Uncertainty principles compared for a quadratic-plus-quartic potential in three dimensions

(a) A particle in three dimensions has H = −∇² + V with V = r⁴/4 − 2r² (ħ²/2m = 1). E₀ is its lowest energy with angular momentum ℓ = 1. Find which inequalities for the kinetic energy T bound E₀, and how well.
(b) As in (a), with ℓ = 2.
(c) As in (a), with ℓ = 3.

Bounds are rounded outwards (lower ones down, upper ones up). Gaps and percentages come from the rounded numbers as printed.

(a) Writing ψ = rYf(r), with Y a spherical harmonic, makes f a radial function in 5 dimensions, with ∇²f = f″ + 4f′/r and weight r⁴.

The radial field r^q has divergence (q + 4)r^(q − 1), so Cauchy–Schwarz gives 4T⟨r^(2q)⟩ ≥ (q + 4)²⟨r^(q − 1)⟩². The power means ⟨r^k⟩^(1/k) grow with k.

Hardy, q = −1. T ≥ (9/4)⟨1/r²⟩, so H ≥ U = r⁴/4 − 2r² + 9/(4r²), and
  r²(U + 139/40) = r⁶/4 − 2r⁴ + 139r²/40 + 9/4 = (r² − 17/4)²(r²/4 + 36/289) + r⁴/2312 + 99r²/5440 ≥ 0
gives E₀ ≥ −139/40 > −3.48.

Coulomb, q = 0. With s = 1/⟨1/r⟩, T ≥ 4/s². But ⟨r²⟩ ≥ s² points the wrong way for −2r², so the minimum of s⁴/4 − 2s² + 4/s², about −3.051, is not shown to be a bound.

Heisenberg, q = 1. With s = √⟨r²⟩, T ≥ 25/(4s²), while ⟨r⁴⟩ ≥ s⁴ and ⟨r²⟩ = s². So ⟨H⟩ ≥ F = s⁴/4 − 2s² + 25/(4s²), and
  s²(F + 41/16) = s⁶/4 − 2s⁴ + 41s²/16 + 25/4 = (1/4)s²(s² − 9/2)² + (1/4)(s² − 5)² ≥ 0
gives E₀ ≥ −41/16 > −2.57.

Upper bound. The mean energy of any trial state is at least E₀. Take f = φ = r^(3/2) e^(−r²/2), so that f′/φ = 3/(2r) − r. Averaging over the normalized φ², ⟨rⁿ⁺²⟩/⟨rⁿ⟩ = (n + 8)/2, so ⟨1/r²⟩ = 1/3, ⟨r²⟩ = 4 and ⟨r⁴⟩ = 20. Then
  kinetic = ⟨r² − 3 + 9/(4r²)⟩ = 4 − 3 + 3/4 = 7/4
  potential = ⟨r⁴/4 − 2r²⟩ = 5 − 8 = −3
and E₀ ≤ 7/4 − 3 = −5/4 = −1.25.

So −2.57 ≤ E₀ ≤ −1.25, a gap of 50% of the height above the bottom of the well (2.66). Numerically (uncertified) E₀ ≈ −1.342. On the same scale the lower bounds −3.48 and −2.57 miss it by 80% and 46%, and the upper by 3.5%.

(b) Writing ψ = r²Yf(r), with Y a spherical harmonic, makes f a radial function in 7 dimensions, with ∇²f = f″ + 6f′/r and weight r⁶.

The radial field r^q has divergence (q + 6)r^(q − 1), so Cauchy–Schwarz gives 4T⟨r^(2q)⟩ ≥ (q + 6)²⟨r^(q − 1)⟩².

Hardy, q = −1. T ≥ (25/4)⟨1/r²⟩, so H ≥ U = r⁴/4 − 2r² + 25/(4r²), and
  r²(U + 41/16) = r⁶/4 − 2r⁴ + 41r²/16 + 25/4 = (1/4)r²(r² − 9/2)² + (1/4)(r² − 5)² ≥ 0
gives E₀ ≥ −41/16 > −2.563.

Coulomb, q = 0. With s = 1/⟨1/r⟩, T ≥ 9/s². But ⟨r²⟩ ≥ s² points the wrong way for −2r², so the minimum of s⁴/4 − 2s² + 9/s², about −1.965, is not shown to be a bound.

Heisenberg, q = 1. With s = √⟨r²⟩, T ≥ 49/(4s²), while ⟨r⁴⟩ ≥ s⁴ and ⟨r²⟩ = s². So ⟨H⟩ ≥ F = s⁴/4 − 2s² + 49/(4s²), and
  s²(F + 4/3) = s⁶/4 − 2s⁴ + 4s²/3 + 49/4 = (s² − 5)²(s²/4 + 47/96) + (1/96)(s² − 1)² ≥ 0
gives E₀ ≥ −4/3 > −1.334.

Upper bound. Take f = φ = r^(8/3) e^(−2r²/3), so that f′/φ = 8/(3r) − 4r/3. Averaging over the normalized φ², ⟨rⁿ⁺²⟩/⟨rⁿ⟩ = (3n + 37)/8, so ⟨1/r²⟩ = 8/31, ⟨r²⟩ = 37/8 and ⟨r⁴⟩ = 1591/64. Then
  kinetic = ⟨16r²/9 − 64/9 + 64/(9r²)⟩ = 74/9 − 64/9 + 512/279 = 274/93
  potential = ⟨r⁴/4 − 2r²⟩ = 1591/256 − 37/4 = −777/256
and E₀ ≤ 274/93 − 777/256 = −2117/23808 < −0.088.

So −1.334 ≤ E₀ ≤ −0.088, a gap of 32% of the height above the bottom of the well (3.85). Numerically (uncertified) E₀ ≈ −0.1516. On the same scale the lower bounds −2.563 and −1.334 miss it by 63% and 31%, and the upper by 1.7%.

(c) Writing ψ = r³Yf(r), with Y a spherical harmonic, makes f a radial function in 9 dimensions, with ∇²f = f″ + 8f′/r and weight r⁸.

The radial field r^q has divergence (q + 8)r^(q − 1), so Cauchy–Schwarz gives 4T⟨r^(2q)⟩ ≥ (q + 8)²⟨r^(q − 1)⟩².

Hardy, q = −1. T ≥ (49/4)⟨1/r²⟩, so H ≥ U = r⁴/4 − 2r² + 49/(4r²), and
  r²(U + 4/3) = r⁶/4 − 2r⁴ + 4r²/3 + 49/4 = (r² − 5)²(r²/4 + 47/96) + (1/96)(r² − 1)² ≥ 0
gives E₀ ≥ −4/3 > −1.334.

Coulomb, q = 0. With s = 1/⟨1/r⟩, T ≥ 16/s². But ⟨r²⟩ ≥ s² points the wrong way for −2r², so the minimum of s⁴/4 − 2s² + 16/s², about −0.5631, is not shown to be a bound.

Heisenberg, q = 1. With s = √⟨r²⟩, T ≥ 81/(4s²), while ⟨r⁴⟩ ≥ s⁴ and ⟨r²⟩ = s². So ⟨H⟩ ≥ F = s⁴/4 − 2s² + 81/(4s²), and
  s²(F − 1/5) = s⁶/4 − 2s⁴ − s²/5 + 81/4 = (s² − 11/2)²(s²/4 + 81/160) + (39/160)(s² − 9/2)² ≥ 0
gives E₀ ≥ 1/5 = 0.2.

Upper bound. Take f = φ = r³ e^(−3r²/4), so that f′/φ = 3/r − 3r/2. Averaging over the normalized φ², ⟨rⁿ⁺²⟩/⟨rⁿ⟩ = (n + 15)/3, so ⟨1/r²⟩ = 3/13, ⟨r²⟩ = 5 and ⟨r⁴⟩ = 85/3. Then
  kinetic = ⟨9r²/4 − 9 + 9/r²⟩ = 45/4 − 9 + 27/13 = 225/52
  potential = ⟨r⁴/4 − 2r²⟩ = 85/12 − 10 = −35/12
and E₀ ≤ 225/52 − 35/12 = 55/39 < 1.411.

So 0.200 ≤ E₀ ≤ 1.411, a gap of 23% of the height above the bottom of the well (5.36). Numerically (uncertified) E₀ ≈ 1.3610. On the same scale the lower bounds −1.334 and 0.200 miss it by 50% and 22%, and the upper by 0.93%.